Weighted clusters for the mixed-field Ising antiferromagnet on the diamond lattice, g = 4, h = 1

Spins 1/2 with Pauli matrices X, Y, Z sit on the infinite diamond lattice. Its 3D cell has two sites (A1, A2), and A2(1,0,0) is A2 shifted by (1,0,0) cells. Each cell's four bonds are equivalent, with J = 1: A1–A2, A1–A2(1,0,0), A1–A2(0,1,0), A1–A2(0,0,−1).
H = Σ J ZᵢZⱼ − h Σ Xᵢ − g Σ Zᵢ counts each bond once, with g = 4 and h = 1. Bound the ground-state energy per site, e.

Bounds are rounded outwards (lower ones down, upper ones up). Gaps and percentages come from the printed numbers.

Let z be the mean of ⟨ZZ⟩ over the bonds, x that of ⟨X⟩ over the sites and m that of ⟨Z⟩ over the sites. Then e = 2z − x − 4m. A site's X term anticommutes with its half of its bonds plus its Z term, of norm 6. Their squares add, so e ≥ −√(1² + 6²) ≥ −6.0828.

Any state bounds e from above. These repeat a unit along the given cell vectors, perhaps with commuting or disjoint gates on top, so that interval arithmetic can evaluate them on the infinite lattice.
optimized unit | repeated by | e ≤
two unentangled spins | (1,0,0) (0,1,0) (0,0,1) | −2.5663
two spins with 4 commuting gates exp(−iθSᶻSᶻ), one a bond, in local axes | (1,0,0) (0,1,0) (0,0,1) | −2.5955
one 16-site cluster | (2,−1,0) (1,0,2) (0,2,0) | −2.5836
one 14-site cluster joined by three 4-site and one 2-site gate | (2,−1,0) (1,0,2) (0,2,1) | −2.6039

For Anderson's cluster bound, spread one cell's total couplings, 4 for z, −2 for x and −8 for m, over the matching terms in a cluster, to make an operator W. Averaged over its symmetry copies, ⟨W⟩ = 2e in the ground state, so e ≥ λ/2 for its lowest eigenvalue λ. The weights can be tuned, and other terms added with weights that cancel over equivalent places, since neither changes that average. These are five of 20 clusters tried with tuned weights, each the best trade-off of bound and simplicity in its size range, except III, picked as a weaker contrast:
I, A1 with its four neighbours: A1, A2, A2(1,0,0), A2(0,1,0), A2(0,0,−1)
II, a bond with its six neighbours: A1, A2, A1(−1,0,0), A1(0,−1,0), A1(0,0,1), A2(1,0,0), A2(0,1,0), A2(0,0,−1)
III, A1 with three of its four neighbours and six further sites: A1, A2(1,0,0), A2(0,1,0), A2(0,0,−1), A1(1,0,0), A1(0,1,0), A1(0,0,−1), A2(1,1,0), A2(1,0,−1), A2(0,1,−1)
IV, A1 with its four neighbours and six further sites: A1, A2, A2(1,0,0), A2(0,1,0), A2(0,0,−1), A1(1,−1,0), A1(−1,1,0), A1(1,0,1), A1(−1,0,−1), A1(0,1,1), A1(0,−1,−1)
V, a hexagon with six of its twelve neighbours: A1, A2, A1(−1,0,0), A2(−1,1,0), A1(−1,1,0), A2(0,1,0), A1(0,0,1), A2(0,0,−1), A1(0,1,1), A2(−1,0,−1), A1(−1,1,1), A2(−1,1,−1)

The table has certified lower bounds on e, with the number of free weights in brackets. The gap is from a row's best bound to the best trial state's energy, relative to that energy's magnitude, 2.6039.
cluster | sites | bonds | equal weights | tuned weights | added pair terms | added three-site terms | gap | seconds
I | 5 | 4 | −4.4783 | −2.6435 (2) | −2.6435 (3) | none free | 1.5% | <0.1
II | 8 | 7 | −3.6352 | −2.6313 (3) | −2.6240 (12) | −2.6238 (36) | 0.76% | 1
III | 10 | 12 | −3.0182 | −2.6438 (2) | −2.6348 (8) | −2.6337 (38) | 1.1% | 2
IV | 11 | 10 | −3.5441 | −2.6295 (8) | −2.6200 (42) | not run | 0.62% | 14
V | 12 | 12 | −3.1660 | −2.6353 (3) | −2.6326 (22) | not run | 1.1% | 6
On IV, tuned weights close 97% of the gap from −3.5441 and added pair terms 1.0%. The 11 sites of IV beat the 12 of V by 0.0126.

Number the sites of II from 1 to 8. Each row's terms share its weight evenly.
for | terms | equal weight | mean in a ground state of that W | tuned weight
z | 1–2 | 4/7 | 0.160 | 1.15
z | 1–6, 1–7, 1–8, 2–3, 2–4, 2–5 | 24/7 | −0.576 | 2.85
x | 1, 2 | −0.5 | 0.748 | −1.64
x | 3, 4, 5, 6, 7, 8 | −1.5 | 0.218 | −0.36
m | 1, 2 | −2 | −0.568 | −5.45
m | 3, 4, 5, 6, 7, 8 | −6 | 0.970 | −2.55
Equal weights let m be −0.568 on site 1 but 0.970 on the equivalent site 3. Tuning gives these two terms the weights −2.7 and −0.43, and both means become 0.588 in a mixture of the tuned W's lowest states. With these rounded weights, interval Cholesky factorization proves W ≥ −5.2626, so e ≥ −2.6313.

That optimum still tells apart operators that the lattice makes equivalent. Added terms equalize the set below, the best of up to four tried, using one of the nine further free weights.
added terms | mean beforehand | weight
Y₁Y₅, Y₂Y₆, Y₂Y₇, Y₁Y₃, Y₁Y₄, Y₂Y₈ | −0.022 | 0.13
Y₃Y₄, Y₃Y₅, Y₄Y₅, Y₆Y₇, Y₆Y₈, Y₇Y₈ | −0.164 | −0.13
The six earlier weights are now 1.04, 2.96, −1.7, −0.3, −5.4, −2.6. With this rounding, W ≥ −5.2515, so e ≥ −2.6258, a gain of 0.0055. The table's −2.6240 comes from a separate certificate, with all twelve free weights tuned to seven decimals.

The best lower bound is the table's entry for IV with added pair terms, whose certificate isn't printed. So −2.6200 ≤ e ≤ −2.6039, which is 0.0376 to 0.0537 below the unentangled state's −2.5663. Diagonalizing 16 sites with periods (2,0,2) (1,−1,−1) (0,2,0) gives an uncertified −2.6158.
uncertified mean | optimum of cluster IV | best trial state | difference × coefficient in e
z | 0.2418 | 0.3527 | 0.2218
x | 0.6936 | 0.6974 | −0.0038
m | 0.6025 | 0.6530 | −0.2020
The last column adds up to 0.0160, which differs from cluster IV's gap of 0.0161 owing to rounding.

Retuning cluster IV, without added terms, at other values of g gives these bounds, beside its uncertified means:
g | e ≥ | z | x | m
1 | −2.1341 | −0.92 | 0.27 | 0.02
2 | −2.1649 | −0.87 | 0.33 | 0.05
3 | −2.2580 | −0.64 | 0.48 | 0.17
5 | −3.3512 | 0.65 | 0.56 | 0.82
6 | −4.2232 | 0.83 | 0.41 | 0.91
8 | −6.1219 | 0.94 | 0.24 | 0.97
Used as a trial state at another g, the original ground state has energy e + (−m)(g − 4), which can't be below that row's bound. Since e ≤ −2.6039, g = 5 gives m ≤ (−3.3512 + 2.6039)/(−1) ≤ 0.748 and g = 3 gives m ≥ (−2.2580 + 2.6039)/1 ≥ 0.345.